Is there a complete gap above band 1 of a hexagonal lattice with plane group p6?

An atom in the infinite continuum has H = −∇² + V with

V = −0.4 [cos x + cos y + cos(x − y)] + 0.2 [cos(3x − 2y) + cos(2x + y) + cos(x − 3y)].

The coordinates are the phases bᵢ·r of the cell's reciprocal basis, so ∇² = ∂x² + ∂x∂y + ∂y², with energies in units of ħ²b₁²/2m. Reciprocal vectors G = (h, j) have integer entries, and |G|² = h² + hj + j². Bound Δ = min E₂(k) − max E₁(k), over the whole Brillouin zone of the primitive cell.

Bounds are rounded outwards (lower ones down, upper ones up), and squared distances are rounded up. Percentages and bounds on Δ come from the printed numbers, unless marked “before rounding” or “by slope”.

Term by term V ≥ −(0.4×3 + 0.2×3) = −1.8, and subdividing the cell proves V ≥ v = −1.02. Treated as separate oscillators (uncertified), the wells give no gap above band 1, to the digits shown.

well at (in units of π) | per primitive cell | V | curvatures κ | quanta √(2κ) | lowest level
(0.07, 0.35) | 6 | −1.01 | 0.402, 1.69 | 0.897, 1.84 | 0.36
(2/3, 4/3) | 2 | 0.30 | 0.750, 0.750 | 1.22, 1.22 | 1.52

Symmetry and time reversal leave 1/6 of the zone, a triangle with corners Γ = (0, 0), K′ = (2/3, −1/3) and K = (1/3, 1/3), where |k|² ≤ 1/3. Plane waves up to a cutoff give upper bounds. On the rest H(k) ≥ d(G) = (|G| − |k|max)² − 1.02. If every d exceeds 0.8, subtracting Σ V|G⟩⟨G|V/(d − 0.8) over them (Schur) gives a lower matrix, whose levels below 0.8 are lower bounds at every k. Where a coarse search puts the edges, the two matrices give:

G² up to | waves | least d | E₁ at K′ | E₂ at M = (1/2, 0)
3 | 13 | (√4 − 0.577)² − 1.02 ≈ 1.0 | [−0.534, −0.202] | [0.022, 0.366]
4 | 19 | (√7 − 0.577)² − 1.02 ≈ 3.3 | [−0.229, −0.217] | [0.321, 0.344]
13 | 55 | (√16 − 0.577)² − 1.02 ≈ 10.7 | [−0.222216, −0.222126] | [0.33336, 0.33347]
27 | 97 | (√28 − 0.577)² − 1.02 ≈ 21.2 | [−0.222198, −0.222197] | [0.333386, 0.333388]

With 97 waves, the symmetry points and corners show that Δ ≤ 0.334 + 0.223 = 0.557:

k | levels for V = 0 | E₁ | E₂
Γ | 0, 1 (×6) | [−0.289, −0.288] | [0.682, 0.683]
M = (1/2, 0) | 1/4 (×2) | [−0.231, −0.230] | [0.333, 0.334]
K′ | 1/3 (×3) | [−0.223, −0.222] | [0.402, 0.403]

In between, use that H(k) − |k|² is affine in k. Cut the domain into six cells and freeze the lowest state of each centre. Its energy is at least E₁ and convex in k, so the corners prove E₁ ≤ −0.180:

corners | top Ritz value there
Γ, (1/3, −1/6), (1/6, 1/6) | −0.271, −0.236, −0.236
(1/6, 1/6), (1/3, −1/6), (1/3, 1/12) | −0.243, −0.234, −0.229
(1/6, 1/6), (1/3, 1/12), K | −0.234, −0.230, −0.180
(1/3, −1/6), (1/2, 0), (1/3, 1/12) | −0.227, −0.206, −0.232
(1/3, −1/6), K′, (1/2, 0) | −0.218, −0.187, −0.202
(1/3, 1/12), (1/2, 0), K | −0.225, −0.215, −0.189

For E₂, cut the domain afresh, and in each cell add to the lower matrix a large multiple of the projector on the centre's lowest state. That has rank one, so the least eigenvalue μ is still at most E₂. For any point c, μ − |k − c|² is concave in k, so its least value at the corners bounds the whole cell. With rounded entries this gives E₂ ≥ 0.310, as the worst cell keeps the better bound that the same test gave on a larger cell, from which it was cut:

corners | μ there | c | squared distance to c | least difference | bound kept from a larger cell
Γ, (1/3, −1/6), (1/6, 1/6) | 0.666, 0.425, 0.425 | (0.25, 0) | 0.063, 0.021, 0.021 | 0.404 | –
(1/6, 1/6), (1/3, −1/6), (1/3, 1/12) | 0.438, 0.437, 0.361 | (1/3, 1/12) | 0.021, 0.063, 0 | 0.361 | –
(1/6, 1/6), (1/3, 1/12), K | 0.420, 0.369, 0.362 | (0.33, 0.22) | 0.039, 0.019, 0.014 | 0.348 | –
(1/3, −1/6), (1/2, 0), (1/3, 1/12) | 0.432, 0.309, 0.369 | (1/2, 0) | 0.084, 0, 0.021 | 0.309 | 0.310 on (1/3, −1/6), (1/2, 0), K
(1/3, −1/6), K′, (1/2, 0) | 0.409, 0.369, 0.322 | (0.54, −0.07) | 0.073, 0.053, 0.004 | 0.316 | –
(1/3, 1/12), (1/2, 0), K | 0.357, 0.330, 0.372 | (0.46, 0.08) | 0.016, 0.005, 0.049 | 0.323 | –

Conversely, E₁ ≥ −0.222198 at K and E₂ ≤ 0.333388 at M = (1/2, 0), so Δ ≤ 0.555586. The slack is the distance to that, as a share of its size. Now bisect the worst cell repeatedly, each half keeping its parent's bound if that is better. Here the corner values and distances aren't rounded. For comparison, the last column uses only that √(E + 1.02) has slope at most 1 in k, with at least as many cells.

cells | max E₁ ≤ | min E₂ ≥ | Δ ≥ | slack | time | Δ ≥, by slope
1 + 1 | −0.107 | 0.217 | 0.324 | 42% | 14 ms | −0.740
6 + 6 | −0.180 | 0.310 | 0.490 | 12% | 0.1 s | −0.137
24 + 24 | −0.2192 | 0.3326 | 0.5518 | 0.68% | 0.3 s | 0.216
100 + 100 | −0.222187 | 0.333386 | 0.555573 | 0.0023% | 1.4 s | 0.407

So 0.555573 ≤ Δ ≤ 0.555586, and the gap is complete. Before rounding, the cutoff's uncertainty in the two levels behind the upper bound makes up 13% of this interval. Discarding the cells whose bounds rule them out puts the maximum within 0.019 of K and the minimum within 0.0023 of M = (1/2, 0), up to symmetry, so the gap is indirect.

The same proof at other depths gives:

V scaled by | max E₁ | min E₂ | Δ
0.25 | [0.221, 0.222] | [0.293, 0.295] | [0.071, 0.074]
0.5 | [0.088, 0.089] | [0.325, 0.326] | [0.236, 0.238]
0.75 | [−0.062, −0.059] | [0.339, 0.340] | [0.398, 0.402]
1 | [−0.222198, −0.222187] | [0.333386, 0.333388] | [0.555573, 0.555586]